Weighted clusters for the spin-1/2 XXZ model on the pendant-spin hyperoctagon lattice, J = (1, 1), Δ = −0.25

Spins 1/2 sit on the infinite hyperoctagon lattice with one extra site hanging from every site. Its 3D cell has eight sites (A1 to A4, B1 to B4), and A3(0,1,0) is A3 shifted by (0,1,0) cells. Each cell's ten bonds form two symmetry classes:
class 1, J₁ = 1: A1–A2, A1–A3(0,1,0), A1–A4(−1,0,−1), A2–A3, A2–A4(−1,0,0), A3–A4 (making a connected net)
class 2, J₂ = 1: A1–B1, A2–B3, A3–B2, A4–B4 (to the pendant sites, making dimers)
H = Σ J (SˣᵢSˣⱼ + SʸᵢSʸⱼ + Δ SᶻᵢSᶻⱼ) counts each bond once, with Δ = −0.25 and ħ = 1. Bound the ground-state energy per site, e.

Bounds are rounded outwards (lower ones down, upper ones up). Unless stated otherwise, gaps and percentages come from the printed numbers.

Let t₁, t₂ be the means of ⟨SˣSˣ + SʸSʸ⟩ over each class and z₁, z₂ those of ⟨SᶻSᶻ⟩ over each class. Then e = 0.75 t₁ + 0.5 t₂ − 0.1875 z₁ − 0.125 z₂. One bond splits by its total Sᶻ, with levels −0.4375, 0.5625, −0.0625. Term by term, e ≥ −(5/4) × 0.4375 > −0.5469.

Any state bounds e from above. These repeat a unit along the given cell vectors, perhaps with commuting or disjoint gates on top, so that interval arithmetic can evaluate them on the infinite lattice.
optimized unit | repeated by | e ≤
16 unentangled spins | (1,1,0) (1,0,1) (0,1,1) | −0.3125 + 10⁻⁶
16 spins with 20 commuting gates exp(−iθSᶻSᶻ), one a bond, in local axes | (1,1,0) (1,0,1) (0,1,1) | −0.3324
one 16-site cluster | (1,1,0) (1,0,1) (0,1,1) | −0.3310
one 16-site cluster joined by two 4-site gates | (1,1,0) (1,0,1) (0,1,1) | −0.3346

For Anderson's cluster bound, spread one cell's total couplings, 6 for t₁, 4 for t₂, −1.5 for z₁ and −1 for z₂, over the matching terms in a cluster, to make an operator W. Averaged over its symmetry copies, ⟨W⟩ = 8e in the ground state, so e ≥ λ/8 for its lowest eigenvalue λ. The weights can be tuned, and other terms added with weights that cancel over equivalent places, since neither changes that average. These are six of 32 clusters tried with tuned weights, each the best trade-off of bound and simplicity in its size range, except V, picked as a weaker contrast:
I, A1 with its four neighbours: A1, B1, A2, A3(0,1,0), A4(−1,0,−1)
II, A1 with its four neighbours and two further sites: A1, A2, B1, A3(0,1,0), A4(−1,0,−1), B2(0,1,0), B4(−1,0,−1)
III, A1 with its four neighbours and four further sites: A1, A2, B1, A3(0,1,0), A4(−1,0,−1), B2(0,1,0), B4(−1,0,−1), A2(0,1,0), A2(0,0,−1)
IV, A1 with its four neighbours and seven further sites: A1, A2, B1, A3(0,1,0), A4(−1,0,−1), B3, B2(0,1,0), B4(−1,0,−1), A2(0,1,0), A2(0,0,−1), A4(0,1,0), A3(−1,0,−1)
V, a class-1 bond with its six neighbours and four further sites: A1, A2, B1, B3, A3, A3(0,1,0), A4(−1,0,0), A4(−1,0,−1), A1(0,−1,0), A1(0,0,1), A2(0,1,0), A2(0,0,−1)
VI, A1 with its four neighbours and nine further sites: A1, B1, A2, A3(0,1,0), A4(−1,0,−1), B3, B2(0,1,0), B4(−1,0,−1), A3, A2(0,1,0), A2(0,0,−1), A4(−1,0,0), A4(0,1,0), A3(−1,0,−1)

The table has certified lower bounds on e, with the number of free weights in brackets. The gap is from a row's best bound to the best trial state's energy, relative to that energy's magnitude, 0.3346.
cluster | sites | bonds by class | equal weights | tuned weights | added pair terms | added four-site terms | gap | seconds
I | 5 | 3+1 | −0.3686 | none free | none free | none free | 10% | <0.1
II | 7 | 3+3 | −0.3652 | −0.3584 (4) | −0.3549 (12) | −0.3549 (69) | 6.1% | 0.7
III | 9 | 5+3 | −0.3620 | −0.3538 (6) | −0.3504 (20) | not run | 4.7% | 0.8
IV | 12 | 7+4 | −0.3619 | −0.3486 (10) | −0.3451 (48) | not run | 3.1% | 8
V | 12 | 9+2 | −0.3960 | −0.3537 (4) | −0.3485 (16) | not run | 4.2% | 4
VI | 14 | 9+4 | −0.3581 | −0.3467 (4) | −0.3447 (14) | not run | 3.0% | 12
On VI, tuned weights close 49% of the gap from −0.3581 and added pair terms 8.5%.

Number the sites of IV from 1 to 12. Each row's terms share its weight evenly.
for | terms | equal weight | mean in a ground state of that W | tuned weight
t₁ | 1–2 | 6/7 | −0.220 | 1.1
t₁ | 1–4, 1–5 | 12/7 | −0.222 | 4.3
t₁ | 4–9, 5–10 | 12/7 | −0.313 | 0.3
t₁ | 4–11, 5–12 | 12/7 | −0.313 | 0.3
t₂ | 1–3 | 1 | −0.354 | 0.4
t₂ | 2–6 | 1 | −0.431 | 1.3
t₂ | 4–7, 5–8 | 2 | −0.325 | 2.3
z₁ | 1–2 | −3/14 | −0.029 | −0.2
z₁ | 1–4, 1–5 | −3/7 | −0.022 | −2.4
z₁ | 4–9, 5–10 | −3/7 | −0.064 | 0.5
z₁ | 4–11, 5–12 | −3/7 | −0.064 | 0.6
z₂ | 1–3 | −0.25 | −0.105 | 1
z₂ | 2–6 | −0.25 | −0.182 | −1
z₂ | 4–7, 5–8 | −0.5 | −0.075 | −1
Equal weights let t₁ be −0.313 on 4–11 but −0.220 on the equivalent 1–2. Tuning gives these two terms the weights 0.15 and 1.1, and both means become −0.270 in a mixture of the tuned W's lowest states. For total Sᶻ = 0, 1, 2, 3, 4, W's lowest levels are −2.7895, −2.7781, −2.7350, −2.6022, −2.3002, and no other sector goes below the least of them. With these rounded weights, interval Cholesky factorization proves W ≥ −2.7895, so e ≥ −0.3487. The table's −0.3486 comes from a separate certificate, with the weights tuned to seven decimals.

That optimum still tells apart operators that the lattice makes equivalent. Added terms equalize the sets (a), (b) and (c) in turn, each the best of up to four tried, using 13 of the 38 further free weights.
set | added terms | mean just before its turn | weight
(a) | SˣSˣ + SʸSʸ on 1–6 | 0.243 | −0.544
(a) | SˣSˣ + SʸSʸ on 1–7, 1–8 | 0.252 | −0.551
(a) | SˣSˣ + SʸSʸ on 2–3 | 0.258 | 0.125
(a) | SˣSˣ + SʸSʸ on 3–4, 3–5 | 0.258 | 0.45
(a) | SˣSˣ + SʸSʸ on 7–9, 8–10 | 0.266 | 0.26
(a) | SˣSˣ + SʸSʸ on 7–11, 8–12 | 0.266 | 0.26
(b) | SˣSˣ + SʸSʸ on 1–9, 1–10 | 0.233 | −0.207
(b) | SˣSˣ + SʸSʸ on 1–11, 1–12 | 0.233 | −0.208
(b) | SˣSˣ + SʸSʸ on 2–4, 2–5 | 0.244 | 0.099
(b) | SˣSˣ + SʸSʸ on 4–5 | 0.243 | −0.207
(b) | SˣSˣ + SʸSʸ on 9–11, 10–12 | 0.292 | 0.523
(c) | Sᶻ₁Sᶻ₉, Sᶻ₁Sᶻ₁₀ | −0.007 | −0.007
(c) | Sᶻ₁Sᶻ₁₁, Sᶻ₁Sᶻ₁₂ | −0.007 | −0.007
(c) | Sᶻ₂Sᶻ₄, Sᶻ₂Sᶻ₅ | −0.007 | 0.025
(c) | Sᶻ₄Sᶻ₅ | −0.009 | −0.244
(c) | Sᶻ₉Sᶻ₁₁, Sᶻ₁₀Sᶻ₁₂ | 0.008 | 0.233
The 14 earlier weights are now 0.509, 3.285, 1.103, 1.103, 3.043, −0.129, 1.086, 0.497, −0.919, −0.539, −0.539, −1.528, 0.294, 0.234. With this rounding, W ≥ −2.7710, so e ≥ −0.3464, a gain of 0.0023. With unrounded weights, the three steps bring 46%, 40% and 14% of the gain. The table's −0.3451 comes from a separate certificate, with all 48 free weights tuned to seven decimals.

The best lower bound is the table's entry for VI with added pair terms, whose certificate isn't printed. So −0.3447 ≤ e ≤ −0.3346, which is 0.0221 to 0.0322 below the unentangled state's −0.3125. Quantum Monte Carlo on 1728 sites at temperature 1/40 gives an uncertified −0.3370 ± 0.0001, 76% of the way from the lower bound to the upper.
uncertified mean | optimum of cluster VI | best trial state | difference × coefficient in e
t₁ | −0.2643 | −0.2566 | 0.0058
t₂ | −0.3239 | −0.3118 | 0.0061
z₁ | −0.0317 | −0.0291 | −0.0005
z₂ | −0.0757 | −0.0655 | −0.0013
The last column adds up to 0.0101, which is cluster VI's gap.

Retuning cluster IV, without added terms, at other values of Δ gives these bounds, beside its uncertified means:
Δ | e ≥ | t₁ | t₂ | z₁ | z₂
−0.85 | −0.3175 | −0.28 | −0.29 | −0.03 | −0.04
−0.65 | −0.3259 | −0.27 | −0.30 | −0.03 | −0.05
−0.45 | −0.3363 | −0.27 | −0.31 | −0.03 | −0.06
−0.05 | −0.3629 | −0.26 | −0.34 | −0.04 | −0.09
0.15 | −0.3791 | −0.26 | −0.35 | −0.04 | −0.11
0.55 | −0.4176 | −0.23 | −0.37 | −0.05 | −0.13
Used as a trial state at another Δ, the original ground state has energy e + (0.75 z₁ + 0.5 z₂)(Δ + 0.25), which can't be below that row's bound. Since e ≤ −0.3346, Δ = 0.55 gives 0.75 z₁ + 0.5 z₂ ≥ (−0.4176 + 0.3346)/0.8 ≥ −0.104 and Δ = −0.85 gives 0.75 z₁ + 0.5 z₂ ≤ (−0.3175 + 0.3346)/(−0.6) ≤ −0.028.